Free energy of the repulsive lattice gas on the Cairo pentagonal lattice

The infinite Cairo pentagonal lattice has sites A to F in each cell (x,y). The bonds are A–B, A–C, A–E(0,−1), B–C(1,0), B–D, B–F(0,−1), C–E, D–E, D–F, E–F(−1,0) and their translates, where a bare letter means cell 0. Each site holds n = 0 or 1 particles. The Boltzmann weight has a factor (1/4)^(nᵢnⱼ) for each bond and (3/2)^nᵢ for each site. Z sums these weights on a box of N sites with free boundaries. Bound p = lim (ln Z)/N, which is −βf per site.

Bounds are rounded outwards (lower ones down, upper ones up). Gaps and percentages come from the printed numbers.

Give the states 0, 1 independent probabilities (5/8, 3/8) on A, C, D and F; (5/6, 1/6) on B and E. By Gibbs–Bogoliubov, p is at least any state's entropy plus its mean log weight, here 0.59123 + (25/192) ln(1/4) + (11/36) ln(3/2), so p ≥ 0.5346.

Order the sites by y, then x, then letter, and write the weight as a product of one factor W per site, which depends on that site and on a few earlier ones, its shield. Summing over the last site turns its W into a number R(shield), and so on backwards, so each site multiplies Z by between min R and max R. Moving a positive factor from some sites in one W to their translates in another leaves p unchanged, and can make R more even. Each site is numbered 0, and its shield 1, 2, … is the first k of its list, but always includes those before the semicolon, with which it interacts.
A: E(0,−1); F(0,−1), B(−1,0), F(−1,0), E(1,−1), F(1,−1), E(2,−1), E(−1,0), F(2,−1)
B: A, F(0,−1); F(−1,0), E(1,−1), F(1,−1), B(−1,0), E(2,−1), F(2,−1), E(−1,0)
C: A, B(−1,0); F(−1,0), B, E(−1,0), F(1,−1), E(1,−1), F(−2,0), E(2,−1)
D: B; F(−1,0), C, F(1,−1), E(1,−1), E(−1,0), E(2,−1), F(2,−1), F(−2,0)
E: D, C, F(−1,0); E(−1,0), B, F(1,−1), E(1,−1), F(−2,0), E(−2,0)
F: D; E, B, F(1,−1), E(1,−1), F(−1,0), E(2,−1), E(−1,0), F(2,−1)

With nothing moved, only the sites that interact with site 0 matter.
A: W = (1/4)^(n₀n₁) · (3/2)^n₀, so R(0) = 1 + 3/2 = 5/2, R(1) = 1 + 3/8 = 11/8.
B: W = (1/4)^(n₀n₁ + n₀n₂) · (3/2)^n₀, so R(00) = 1 + 3/2 = 5/2, R(01) = R(10) = 1 + 3/8 = 11/8, R(11) = 1 + 3/32 = 35/32.
C: W = (1/4)^(n₀n₁ + n₀n₂) · (3/2)^n₀, so R(00) = 1 + 3/2 = 5/2, R(01) = R(10) = 1 + 3/8 = 11/8, R(11) = 1 + 3/32 = 35/32.
D: W = (1/4)^(n₀n₁) · (3/2)^n₀, so R(0) = 1 + 3/2 = 5/2, R(1) = 1 + 3/8 = 11/8.
E: W = (1/4)^(n₀n₁ + n₀n₂ + n₀n₃) · (3/2)^n₀, so R(000) = 1 + 3/2 = 5/2, R(001) = R(010) = R(100) = 1 + 3/8 = 11/8, R(011) = R(101) = R(110) = 1 + 3/32 = 35/32, R(111) = 1 + 3/128 = 131/128.
F: W = (1/4)^(n₀n₁) · (3/2)^n₀, so R(0) = 1 + 3/2 = 5/2, R(1) = 1 + 3/8 = 11/8.
Hence 11/8 × 35/32 × 35/32 × 11/8 × 131/128 × 11/8 ≤ e^(6p) ≤ 5/2 × 5/2 × 5/2 × 5/2 × 5/2 × 5/2, and 0.192 ≤ p ≤ 0.917.

At k = 1, move factors from 1 of A to 0 of E; 1 of B to 0 of A; 2 of B to 0 of F; 1 of C to 0 of A; 2 of C to 0 of B; 1 of D to 0 of B; 2 of E to 0 of C; 1 of E to 0 of D; 3 of E to 0 of F and 1 of F to 0 of D.
A: W = (1/4)^(n₀n₁) · (3/2)^(n₀ + n₁) · (7/9)^n₀ · (7/10)^n₀, so R(0) = 1 + 49/60 = 109/60, R(1) = 3/2 + 49/160 = 289/160.
B: W = (1/4)^(n₀n₁ + n₀n₂) · (9/7)^(n₁ + n₂) · (7/10)^n₀, so R(00) = 1 + 0.700 = 1.700, R(01) = R(10) = 1.286 + 0.225 = 1.511, R(11) = 1.653 + 0.072 = 1.725.
C: W = (1/4)^(n₀n₁ + n₀n₂) · (3/2)^n₀ · (10/7)^(n₁ + n₂) · (4/5)^n₀, so R(00) = 1 + 6/5 = 11/5, R(01) = R(10) = 10/7 + 3/7 = 13/7, R(11) = 100/49 + 15/98 = 215/98.
D: W = (1/4)^(n₀n₁) · (3/2)^(n₀ + n₁) · (4/5)^n₀ · (7/11)^n₀, so R(0) = 1 + 42/55 = 97/55, R(1) = 3/2 + 63/220 = 393/220.
E: W = (1/4)^(n₀n₁ + n₀n₂ + n₀n₃) · (5/4)^(n₁ + n₂ + n₃), so R(000) = 2 = 2.000, R(001) = R(010) = R(100) = 1.250 + 0.313 = 1.563, R(011) = R(101) = R(110) = 1.5625 + 0.0977 ≈ 1.660, R(111) = 1.953 + 0.031 = 1.984.
F: W = (1/4)^(n₀n₁) · (3/2)^n₀ · (7/9)^n₀ · (4/5)^n₀ · (11/7)^n₁, so R(0) = 1 + 14/15 = 29/15, R(1) = 11/7 + 11/30 = 407/210.
Hence, rounding outwards, 289/160 × 1.510 × 13/7 × 97/55 × 1.562 × 29/15 ≤ e^(6p) ≤ 109/60 × 1.726 × 11/5 × 393/220 × 2.000 × 407/210, and 0.549 ≤ p ≤ 0.645.

Next, arbitrary moved factors are optimized for each side separately, the lower one by a local search. The upper bound is then the Markov entropy decomposition, which replaces the entropy per site by that of a site given its shield. Gaps are relative to Δ = p − 0.3183, the gain over uniformly random states, which is 0.275 at the midpoint of the best bounds.
k | shield states | p ≥ | p ≤ | gap/Δ | time
1 | 22 | 0.569 | 0.638 | 25% | 0.2 s
2 | 28 | 0.575 | 0.616 | 15% | 0.2 s
3 | 48 | 0.5874 | 0.5974 | 3.6% | 0.3 s
4 | 96 | 0.5924 | 0.5952 | 1.0% | 0.3 s
5 | 192 | 0.59302 | 0.59398 | 0.35% | 0.4 s
6 | 384 | 0.59333 | 0.59346 | 0.047% | 0.8 s
7 | 768 | 0.593358 | 0.593424 | 0.024% | 2 s
8 | 1,536 | 0.593373 | 0.593402 | 0.011% | 5 s
9 | 3,072 | 0.5933875 | 0.5933925 | 0.0018% | 32 s

The Bethe approximation, 0.59401, lies 0.22% of Δ above the best upper bound. At k = 6, the upper bound is 0.917 with nothing moved, 0.6378 with one-site factors, 0.59619 with pairs, 0.59347 with triples and 0.59346 with four-site factors, as with all factors.

The local distribution that attains the k = 9 upper bound has, uncertified, ⟨nᵢnⱼ⟩ = 0.044 and ⟨nᵢ⟩ = 0.321, against 0.078 and 0.306 in the product state. With the weight (3/2)^(nᵢ) changed to w^(nᵢ), the bounds on p are these.
w | product state ≥ | k = 6 ≥ | k = 6 ≤
8/7 | 0.457 | 0.510029 | 0.510100
5/4 | 0.482 | 0.536628 | 0.536711
4/3 | 0.500 | 0.556305 | 0.556398
3/2 | 0.534 | 0.59333 | 0.59346
5/3 | 0.566 | 0.62769 | 0.62783
2 | 0.625 | 0.68987 | 0.69005
3 | 0.769 | 0.84049 | 0.84076